Charge transfer with five strictly correlated electrons on 10 sites of a face-centred cubic lattice

A finite lattice model has five electrons, at most two per site. With coordinates in units of 1/√2, the sites are A (0,0,0), B (0,2,0), C (1,0,1), D (0,1,1), E (0,3,1), F (0,0,2), G (2,0,2), H (1,1,2), J (0,2,2), K (1,2,3). The screened pair energy 100 exp(−r/2)/r is rounded to w = 61, 35, 24, 18, 15, 12, 10 at squared distances r² = 1, 2, 3, 4, 5, 6, 7. A pair on one site has w = 120. For 0 ≤ x ≤ 0.6 the mean occupations are ρ = A 0.2, B 0.6 − x, C 0.3, D 0.5, E 0.5, F 0.1 + x, G x, H 0.5, J 1.8 − x, K 0.5. A plan is a mixture of configurations (lists of occupied sites) with these means, and V(x) is the least mean repulsion of any plan.

The pair energies are
    A   B   C   D   E   F   G   H   J   K
A 120  35  61  61  15  35  18  24  18  10
B     120  24  61  61  18  12  24  35  15
C         120  61  15  61  61  61  24  18
D             120  35  61  24  61  61  24
E                 120  15  10  24  61  24
F                     120  35  61  35  24
G                         120  61  18  24
H                             120  61  61
J                                 120  61
K                                     120

Lower bounds. For a potential u on the sites, let c be the least of repulsion minus summed u over the 1452 configurations. Averaging over a plan gives V(x) ≥ c + Σ u_i ρ_i(x), a line of slope u_F + u_G − u_B − u_J. Each u below is optimal at the stated x, and a configuration that attains c is in brackets.
1. At x = 0, u = (16, 102, 48, 165, 128, 65, 0, 137, 224, 91) has c = 431 − 703 = −272 (ABHJJ) and Σuρ = 749 − 261x, so V ≥ 477 − 261x.
2. At x = 0.6, u = (0, 4, 69, 118, 41, 72, 21, 139, 160, 59) has c = 349 − 412 = −63 (AEFHJ) and Σuρ = 496.8 − 71x, so V ≥ 433.8 − 71x.
3. Lines 1 and 2 cross at x ≈ 0.23, where u = (4, 21, 42, 128, 53, 58, 0, 124, 183, 62) has c = 431 − 515 = −84 (ABHJJ) and Σuρ = 544.7 − 146x, so V ≥ 460.7 − 146x.
4. Lines 1 and 3 cross at x ≈ 0.14, where u = (6, 46, 43, 144, 78, 60, 0, 132, 209, 81) has c = 431 − 602 = −171 (ABHJJ) and Σuρ = 641.4 − 195x, so V ≥ 470.4 − 195x.
5. Lines 2 and 3 cross at x ≈ 0.36, where u = (0, 17, 63, 125, 54, 79, 21, 146, 173, 72) has c = 349 − 452 = −103 (AEFHJ) and Σuρ = 546.9 − 90x, so V ≥ 443.9 − 90x.
6. Lines 1 and 4 cross at x = 0.1, where u = (11, 56, 48, 154, 88, 65, 0, 137, 219, 86) has c = 431 − 642 = −211 (ABHJJ) and Σuρ = 683.4 − 210x, so V ≥ 472.4 − 210x.
7. Lines 3 and 4 cross at x ≈ 0.20, where u = (5, 45, 42, 142, 77, 59, 0, 131, 207, 80) has c = 431 − 595 = −164 (ABHJJ) and Σuρ = 634.1 − 193x, so V ≥ 470.1 − 193x.
8. Lines 2 and 5 cross at x ≈ 0.53, where u = (0, 10, 63, 118, 47, 72, 21, 139, 166, 65) has c = 349 − 424 = −75 (AEFHJ) and Σuρ = 515.4 − 83x, so V ≥ 440.4 − 83x.
9. Lines 1 and 6 cross at x ≈ 0.09, where u = (11, 97, 48, 160, 123, 65, 0, 137, 219, 86) has c = 431 − 683 = −252 (ABHJJ) and Σuρ = 728.5 − 251x, so V ≥ 476.5 − 251x.

Upper bounds. At both ends, and wherever the highest line changes, a plan attains it:
x = 0: 0.2 ABHJJ + 0.2 BCJJK + 0.2 DEHJJ + 0.1 BDJJK + 0.1 BEHJJ + 0.1 CDEJK + 0.1 DEFJK costs 0.2·431 + 0.2·417 + 0.2·606 + 0.1·534 + 0.1·543 + 0.1·384 + 0.1·401 = 477.
Lines 1 and 9, x = 0.5/10 = 0.05: 0.25 BCJJK + 0.2 ABHJJ + 0.15 DEFJK + 0.15 DEHJJ + 0.05 BDHJJ + 0.05 BEHJJ + 0.05 CDEJK + 0.05 DEGJJ + 0.05 DEHJK costs 0.25·417 + 0.2·431 + 0.15·401 + 0.15·606 + 0.05·580 + 0.05·543 + 0.05·384 + 0.05·469 + 0.05·473 = 463.95.
Lines 9 and 6, x = 4.1/41 = 0.1: 0.2 ABHJJ + 0.2 BCJJK + 0.1 BFHJJ + 0.1 CDEJK + 0.1 DEFJK + 0.1 DEGJJ + 0.1 DEHJJ + 0.1 DEHJK costs 0.2·431 + 0.2·417 + 0.1·485 + 0.1·384 + 0.1·401 + 0.1·469 + 0.1·606 + 0.1·473 = 451.4.
Lines 6 and 4, x = 2/15: 1/6 ABHJJ + 1/6 BFHJJ + 2/15 BCJJK + 2/15 CDEJK + 2/15 DEGJJ + 2/15 DEHJK + 1/15 DEFJK + 1/30 AEHJJ + 1/30 CDJJK costs (1/6)·431 + (1/6)·485 + (2/15)·417 + (2/15)·384 + (2/15)·469 + (2/15)·473 + (1/15)·401 + (1/30)·463 + (1/30)·515 = 444.4.
Lines 4 and 7, x = 0.3/2 = 0.15: 0.2 BFHJJ + 0.2 CDEJK + 0.15 ABHJJ + 0.1 BCJJK + 0.1 DEGJJ + 0.1 DEHJK + 0.05 AEHJJ + 0.05 DEFJK + 0.05 DGJJK costs 0.2·485 + 0.2·384 + 0.15·431 + 0.1·417 + 0.1·469 + 0.1·473 + 0.05·463 + 0.05·401 + 0.05·472 = 441.15.
Lines 7 and 3, x = 9.4/47 = 0.2: 0.3 BFHJJ + 0.3 CDEJK + 0.1 ABHJJ + 0.1 AEHJJ + 0.1 DEGJK + 0.1 DGJJK costs 0.3·485 + 0.3·384 + 0.1·431 + 0.1·463 + 0.1·342 + 0.1·472 = 431.5.
Lines 3 and 5, x = 16.8/56 = 0.3: 0.3 DEGJK + 0.2 AFHJJ + 0.2 BFHJJ + 0.2 CDEJK + 0.1 BCHJJ costs 0.3·342 + 0.2·468 + 0.2·485 + 0.2·384 + 0.1·469 = 416.9.
Lines 5 and 8, x = 3.5/7 = 0.5: 0.2 AFHJJ + 0.2 CEFJK + 0.2 DEGHJ + 0.2 DFGJK + 0.1 BCHJJ + 0.1 DEGJK costs 0.2·468 + 0.2·338 + 0.2·416 + 0.2·367 + 0.1·469 + 0.1·342 = 398.9.
Lines 8 and 2, x = 6.6/12 = 0.55: 0.25 CEFJK + 0.25 DEGHJ + 0.25 DFGJK + 0.15 AFHJJ + 0.05 AGHJJ + 0.05 BCHJJ costs 0.25·338 + 0.25·416 + 0.25·367 + 0.15·468 + 0.05·417 + 0.05·469 = 394.75.
x = 0.6: 0.3 DFGJK + 0.2 CEFJK + 0.2 DEGHJ + 0.1 AFHJJ + 0.1 AGHJJ + 0.1 CEFHJ costs 0.3·367 + 0.2·338 + 0.2·416 + 0.1·468 + 0.1·417 + 0.1·418 = 391.2.
Mixing neighbouring plans attains it in between, so V is exact throughout. Its greatest sag below its end-to-end chord is 17.2, and relative to that the largest gap was 57% with 2 lines, 19% with 3 or 4, 2.9% with 5 and 2.3% with 6 to 8.

At a kink two potentials are optimal, so their difference stops a combination of counts n from fluctuating:
x | slope | in every optimal plan
0.05 | −261 → −251 | n(CFGH) = 1
0.1 | −251 → −210 | 41n(B) + 35n(E) + 6n(D) = 41, and also n(BD) = 1
2/15 | −210 → −195 | n(G) − n(BDEJ) = −3
0.15 | −195 → −193 | n(G) − n(DJ) = −2
0.2 | −193 → −146 | 24n(CG) + 23n(AF) + 17n(H) + 10n(D) + 6n(K) = 40, and also n(ADF) = 1
0.3 | −146 → −90 | n(H) − 11n(K) − 20n(E) − 24n(D) − 25n(AB) − 31n(J) = −86, and also n(EJ) = 2
0.5 | −90 → −83 | n(ACG) = 1
0.55 | −83 → −71 | n(C) − n(BEJK) = −2
For any bias b between −146 and −90, V(x) − bx is least at x = 0.3.